Consistent marginals for the spin-3/2 XXZ chain with single-ion anisotropy and a Dzyaloshinskii–Moriya term

Each site n ∈ ℤ has a spin Sₙ of length 3/2 (ħ = 1), and

H = Σₙ [SˣₙSˣₙ₊₁ + SʸₙSʸₙ₊₁ + 2 SᶻₙSᶻₙ₊₁ + (Sᶻₙ)² + 0.25 (SᶻₙSˣₙ₊₁ − SˣₙSᶻₙ₊₁)].

Bound the ground-state energy per site, e, by requiring a cluster's density matrix to look translation invariant.

Gaps and percentages come from the printed, rounded numbers, unless stated otherwise.

On S₁S₂S₃, sharing each term equally among its copies gives

K = (1/2) (Sˣ₁Sˣ₂ + Sʸ₁Sʸ₂ + Sˣ₂Sˣ₃ + Sʸ₂Sʸ₃) + Sᶻ₁Sᶻ₂ + Sᶻ₂Sᶻ₃ + (1/3) [(Sᶻ₁)² + (Sᶻ₂)² + (Sᶻ₃)²] + (1/8) (Sᶻ₁Sˣ₂ − Sˣ₁Sᶻ₂ + Sᶻ₂Sˣ₃ − Sˣ₂Sᶻ₃),

whose translates add up to H. The lowest of the 64 levels of K is −2.88595. So e ≥ −2.8860 (bounds are verified and rounded outwards). Averaged over translations, the true state has the same reduced density matrix (marginal) on S₁S₂ and S₂S₃, and minimizing ⟨K⟩ under that condition raises the bound to −2.8246. To see what matters, each row below requires one more operator to have the same mean on all its copies in the cluster. Each was picked for its gain and simplicity, from up to 13 tried at that step. Any last rows that gained almost nothing are left out.

operator | copies' means in the previous optimal density matrix | e ≥ | part of the full gain so far | lost if only this row is dropped (from unrounded values)
(Sᶻₙ)² | 1.89, 1.73, 1.89 | −2.8699 | 26% | 4%
SᶻₙSˣₙ₊₁ | −0.11, −0.40 | −2.8599 | 43% | 46%
SᶻₙSˣₙ₊₁ − SˣₙSᶻₙ₊₁ | −0.51, −0.30 | −2.8484 | 61% | 30%
(Sˣₙ)² | 1.44, 1.26, 1.44 | −2.8394 | 76% | 15%

The multipliers of these conditions add terms that cancel between translates. Rounded, they give the certificate

K′ = 0.5 (Sˣ₁Sˣ₂ + Sʸ₁Sʸ₂) + 0.5 (Sˣ₂Sˣ₃ + Sʸ₂Sʸ₃) + Sᶻ₁Sᶻ₂ + Sᶻ₂Sᶻ₃ + 0.35 (Sᶻ₁)² + 0.3 (Sᶻ₂)² + 0.35 (Sᶻ₃)² − 0.01 (Sᶻ₁Sˣ₂ − Sˣ₁Sᶻ₂) + 0.26 (Sᶻ₂Sˣ₃ − Sˣ₂Sᶻ₃) + 0.27 Sᶻ₁Sˣ₂ − 0.27 Sᶻ₂Sˣ₃ + 0.03 (Sˣ₁)² − 0.06 (Sˣ₂)² + 0.03 (Sˣ₃)².

The lowest of the 64 levels of K′ is −2.84121. So e ≥ −2.8413. The last row's −2.8394 uses the multipliers before rounding, and the full −2.8246 uses all the conditions, in separate certificates.

Matrix-product states of bond dimension χ give e ≤ −2.639 (χ = 2), −2.669 (χ = 4) and −2.676 (χ = 8 to 32). The best product state found has −2.250, so the correlation energy is about 0.426. The table's three lower bounds impose no condition, equal means for the terms of H, and equal marginals. The gap from the third to −2.676 is given relative to the correlation energy.

cluster | states | no condition | terms of H | marginals | gap | time
S₁S₂ | 16 | −3.802 | −3.802 | −3.802 | 264% | 0.4 s
S₁S₂S₃ | 64 | −2.8860 | −2.8699 | −2.8246 | 35% | 0.06 s
S₁…S₄ | 256 | −2.933 | −2.856 | −2.810 | 31% | 4 s

Hence −2.810 ≤ e ≤ −2.676. The lower bound comes from the marginals on S₁…S₄, by a separate certificate that is not printed. On S₁…S₄, operators outside H close 26% of the gap left at −2.856.

uncertified mean | optimum on 3 spins | on 4 | trial state
SˣₙSˣₙ₊₁ + SʸₙSʸₙ₊₁ | −1.679 | −1.593 | −1.007
SᶻₙSᶻₙ₊₁ | −1.269 | −1.360 | −1.763
(Sᶻₙ)² | 1.448 | 1.512 | 1.863
SᶻₙSˣₙ₊₁ − SˣₙSᶻₙ₊₁ | −0.223 | −0.027 | −0.028
SᶻₙSˣₙ₊₁ | −0.111 | −0.013 | −0.014
(Sˣₙ)² | 1.210 | 1.116 | 0.940

The optimum has entropy 1.95 bits on S₁S₂S₃ but 2.27 on S₁S₂, a drop that no translation-invariant state can have. On S₁…S₄ the drop is 2.0 bits.

With coefficient g on O = SᶻₙSˣₙ₊₁ − SˣₙSᶻₙ₊₁, equal marginals within S₁S₂S₃ and freshly optimized trial states with χ ≤ 16 give:

g | e ≥ | e ≤ | product state | gap | ⟨O⟩ at the optimum | in the trial state
0.125 | −2.811 | −2.674 | −2.250 | 32% | −0.039 | −0.013
0.25 | −2.8246 | −2.676 | −2.250 | 35% | −0.223 | −0.028
0.375 | −2.872 | −2.681 | −2.250 | 44% | −0.509 | −0.053
0.5 | −2.948 | −2.750 | −2.250 | 40% | −0.707 | −0.619
0.75 | −3.169 | −2.951 | −2.323 | 35% | −1.053 | −0.977